Temple's bound for LiHeH₄⁸⁺ as a piece of the face-centred cubic lattice

Nuclei 1–6, of charges 1, 1, 1, 1, 2, 3, are fixed at (0,0,2), (0,1,1), (0,2,0), (1,0,1), (1,1,2) and (2,2,2), in units of 1.5/√2. An electron in ℝ³, at distances r₁, …, r₆ from them, has H = −½Δ − 1/r₁ − 1/r₂ − 1/r₃ − 1/r₄ − 2/r₅ − 3/r₆ in atomic units. We enclose its ground energy E from a trial function's mean ⟨H⟩ and variance σ².

Bounds are rounded outwards (lower ones down, upper ones up), and gaps come from the printed numbers. Each basis's ⟨H⟩ and Eckart's numerator are rounded up, and ρ and Eckart's denominator down.

The point group is C₁, and no two sites are equivalent. The distances, which the sums use unrounded, are
site | to 1 | to 2 | to 3 | to 4 | to 5 | to 6 | others' charge/distance, summed | ⟨H⟩ in its 1s orbital
1 | 0 | 1.5 | 3 | 1.5 | 1.5 | 3 | 4.00 | −4.15
2 | 1.5 | 0 | 1.5 | 1.5 | 1.5 | 2.60 | 4.49 | −4.55
3 | 3 | 1.5 | 0 | 2.60 | 2.60 | 3 | 3.15 | −3.54
4 | 1.5 | 1.5 | 2.60 | 0 | 1.5 | 2.60 | 4.21 | −4.34
5 | 1.5 | 1.5 | 2.60 | 1.5 | 0 | 1.5 | 4.38 | −6.35
6 | 3 | 2.60 | 3 | 2.60 | 1.5 | 0 | 2.77 | −7.27

If ρ is at most the next level, then ⟨(H−E)(H−ρ)⟩ ≥ 0, so E ≥ ⟨H⟩ − σ²/(ρ − ⟨H⟩) once ⟨H⟩ < ρ. Birman–Schwinger with N Sturmian shells on each of the 6 sites and a bounded tail certifies these floors under the first three levels:
N | lowest | second | third | time
2 | −12.6 | −9.42 | −6.99 | 20 ms
4 | −8.98 | −6.72 | −4.98 | 50 ms
6 | −7.97 | −6.40 | −4.74 | 0.3 s
8 | −7.637 | −6.312 | −4.696 | 1.7 s
So take ρ = −6.32.

As a first trial function u, add up
e^(−0.8r₅²) + 2e^(−6r₅²);
2e^(−0.8r₆²) + 10e^(−6r₆²).
With T = −½Δ and V = T − H, normalized u has ⟨T⟩ = 3.618, ⟨V⟩ = 10.650, ‖Tu‖² = 42.2, 2⟨Tu,Vu⟩ = 131.4 and ⟨V²⟩ = 162.0. So ⟨H⟩ is in [−7.033, −7.032] and σ² = ‖Hu‖² − ⟨H⟩² ≈ 42.2 − 131.4 + 162.0 − 49.5, from unrounded integrals, is at most 23.4, which gives E ≥ −7.033 − 23.4/0.712 ≥ −39.9.

Now give each site Gaussians with exponents 0.15×2.5ʲ, j = 0–31 for s, 1–10 for p, 1–6 for d and 2–4 for f; the interval integrals take 14 s. Temple uses the Ritz vector, and Lehmann's bound is Temple's maximized over the basis, which grows in j or in angular momentum, whichever gives the smaller σ². The split is the percentage of σ² within 0.05 of a site, from 0.05 to 0.5, and beyond 0.5 (uncertified).
basis | size | ⟨H⟩ | σ² ≤ | split | Temple | Lehmann | its gap/(−E)
s, j≤3 | 24 | −6.828 | 15.1 | 40/52/8 | −36.56 | −29.47 | 307%
sp, j≤3 | 78 | −6.891 | 14.5 | 41/52/7 | −32.29 | −24.94 | 245%
spd, j≤3 | 168 | −6.911 | 14.9 | 41/52/7 | −32.13 | −24.46 | 238%
spd, j≤6 | 330 | −7.349 | 14.9 | 88/12/<1 | −21.83 | −15.09 | 105%
spd, j≤10 | 426 | −7.367 | 3.14 | 100/<1/<1 | −10.37 | −9.23 | 25%
spd, j≤15 | 456 | −7.367 | 0.331 | 100/<1/<1 | −7.69 | −7.63 | 3.6%
spd, j≤20 | 486 | −7.3674 | 0.0354 | 96/1/3 | −7.402 | −7.400 | 0.44%
spd, j≤25 | 516 | −7.36742 | 0.00509 | 69/8/23 | −7.3723 | −7.3719 | 0.061%
spd, j≤31 | 552 | −7.36742 | 0.00196 | 18/22/60 | −7.3693 | −7.3689 | 0.020%
spdf, j≤31 | 678 | −7.367471 | 0.000526 | 45/13/42 | −7.36798 | −7.36793 | 0.0062%
In the last row Temple's bound is 0.000526/1.05 ≈ 0.00050 under ⟨H⟩, and beats the Sturmian floor −7.637.

Raising the top exponent from 1431 to 139698 divides σ² by 9.5 and lifts Temple's bound by 2.7, while the unrounded ⟨H⟩ moves by 8×10⁻⁵. A missing cusp costs variance in proportion to (charge × ψ)² at the site. The best ψ has |ψ| = 0.015 at {1}, |ψ| = 0.025 at {2}, |ψ| = 0.0022 at {3}, |ψ| = 0.022 at {4}, |ψ| = 0.43 at {5} and |ψ| = 2.8 at {6}, which, counting every site, predicts shares of <1%, <1%, <1%, <1%, 1% and 99%; within 0.05 of the sites, the row spd, j≤10 has <1%, <1%, <1%, <1%, 1% and 99%. In the row spd, j≤6, Lehmann's vector cuts Temple's error, measured from −7.367471, 1.9-fold although only 60% of it is the wanted state; 39% is the last row's second Ritz state, at −6.23.

Leaving out some of the 678 functions moves the two unrounded bounds as follows:
left out | ⟨H⟩ rises by | Lehmann falls by
j>10 | 8.3×10⁻⁵ | 1.9
exponents up to 0.375 | 5.9×10⁻⁵ | 0.00038
p | 0.0062 | 0.058
d | 0.00092 | 0.0094
f | 5.0×10⁻⁵ | 0.00094
those on {1} | 1.1×10⁻⁵ | 0.00020
those on {2} | 2.1×10⁻⁵ | 0.00037
those on {3} | 5.8×10⁻⁷ | 8.8×10⁻⁶
those on {4} | 1.7×10⁻⁵ | 0.00032
those on {5} | 0.016 | 0.014
those on {6} | 0.75 | 1.4

The second level's floor from N = 2, −9.42, is under E itself and can't serve as ρ. With ρ = −6.72 from N = 4, Temple's last gap would be 0.00081 in place of 0.00050. Lehmann's method with two levels under ρ = −4.7 gives E ≥ −7.36765. Its floor for the second level, with the second Ritz value, puts that level in [−6.23320, −6.23307], which is [1.13427, 1.13458] above E. By Eckart's inequality, at most (⟨H⟩ − E)/(ρ − E) ≤ 0.00018/1.04 ≤ 0.00018 of the last Ritz vector's squared norm lies outside the true state. Altogether −7.36765 ≤ E ≤ −7.367471.